Two bosons in a row of four wells, in one dimension

Two bosons (ħ = m = 1) move in the continuum on the whole line, in the potential v(x) = −3 exp(−(x + 3.75)²) − 2 exp(−(x + 1.25)²) − 3 exp(−(x − 1.25)²) − 2.5 exp(−(x − 3.75)²). They have the softened dipolar repulsion w(r) = 2/(r² + 1)^(3/2). E is the lowest level, and E′ the second level.

Bounds, including those on v, orbital energies and Onsager's cost, are rounded outwards (lower ones down, upper ones up). Tabulated gaps come from the printed numbers.

Cutting the line at ±9 with Neumann conditions can only lower E, and v ≥ −0.001 outside. With one or two particles out there, their repulsion dropped and the rest bounded as below, the energy is at least −2.071 − 0.001 = −2.072 or −2 × 0.001 = −0.002. So a lower bound for |x| < 9 holds on the whole line, up to −2.072.

Inside the cuts, orbitals 1 to 4 have energies of at least −2.071, −2.009, −1.603, −1.275. Dropping w gives E ≥ −2 × 2.071 = −4.142.

Onsager: w is positive definite, so the two particles with countercharges 0.5, 0.2, 0.5 and 0.3 at −3.75, −1.25, 1.25 and 3.75 have energy ≥ 0, self-terms included. In place of their repulsion, v gains 0.5w(|x + 3.75|) + 0.2w(|x + 1.25|) + 0.5w(|x − 1.25|) + 0.3w(|x − 3.75|), at a cost of ½(2 + 0.5² + 0.2² + 0.5² + 0.3²)w(0) + 0.35w(2.5) + 0.31w(5) + 0.15w(7.5) ≤ 2.672. The new levels inside the cuts give E ≥ −2 × 1.325 − 2.672 = −5.322, worse than dropping w.

A preliminary trial state gives E ≤ −4.05. Bazley's inequality w ≥ P[P(w + c)⁻¹P]⁻¹P − c holds for any projection P and shift c > 0. If P keeps the orbital products with energy under the cutoff −4.05 + c, all others stay at or above −4.05, and a finite matrix gives the bound. For the orbitals (1,1) alone, ⟨w⟩ ≈ 1.087 would become 1/2.568 − 0.02 ≈ 0.369 at c = 0.02. The cutoff −4.03 keeps (1,1) and (1,2), where 1/(w + 0.02) ≈ [[2.568, −3.869], [−3.869, 26.469]]. From unrounded entries and orbital energies, H becomes [[−3.662, 0.073], [0.073, −4.051]], which gives −4.065. The final trial state's main configurations in the first eight orbitals have these uncertified weights.
orbitals | energy | in that matrix's lowest state | in the final trial state
(1,2) | −2.071 − 2.009 = −4.080 | 0.9681 | 0.9462
(1,1) | −2 × 2.071 = −4.142 | 0.0319 | 0.0313
(2,2) | −2 × 2.009 = −4.018 | left out | 0.0214
(1,4) | −2.071 − 1.275 = −3.346 | left out | 0.0004
(1,3) | −2.071 − 1.603 = −3.674 | left out | 0.0002
(2,4) | −2.009 − 1.275 = −3.284 | left out | 0.0002
all others | – | under 0.0005 | 0.0003

Rayleigh–Ritz with walls at ±9 gives upper bounds, and gaps are relative to w's effect, 0.0824.
c | cutoff | Neumann states | lower | upper | gap | time
0.02 | −4.03 | 2 | −4.065 | −4.031 | 41% | 60 ms
0.7 | −3.35 | 5 | −4.0598 | −4.0586 | 1.5% | 40 ms
2 | −2.05 | 16 | −4.059640 | −4.059614 | 0.032% | 40 ms
5 | 0.95 | 89 | −4.0596336 | −4.0596325 | 0.0013% | 70 ms
So −4.0596336 ≤ E ≤ −4.0596325. Even without w, the enclosures of the orbital energies would leave a gap of 7.0×10⁻⁷. The trial state has ⟨w⟩ ≈ 0.0195 and largest natural occupations 1.044, 0.956, under 0.001, under 0.001, with 0.96, 0.07, 0.89 and 0.08 particles nearest to x = −3.75, −1.25, 1.25 and 3.75.

The same method encloses the other states.
state | bound without w (inside the cuts) | main orbitals and weight | lower | upper | minus E
second level | −4.080 | (2,3), 93% | −3.6044120 | −3.6044105 | [0.4552205, 0.4552231]
third level | −4.018 | (1,3), 49% | −3.5541709 | −3.5541688 | [0.5054616, 0.5054648]

Other repulsions give:
w | E | E′ − E
0.2/(r² + 1)^(3/2) | [−4.08012, −4.08010] | [0.05056, 0.05060]
0.5/(r² + 1)^(3/2) | [−4.07511, −4.07510] | [0.18797, 0.18799]
1/(r² + 1)^(3/2) | [−4.06964, −4.06963] | [0.35426, 0.35428]
3/(r² + 1)^(3/2) | [−4.05005, −4.05004] | [0.45059, 0.45061]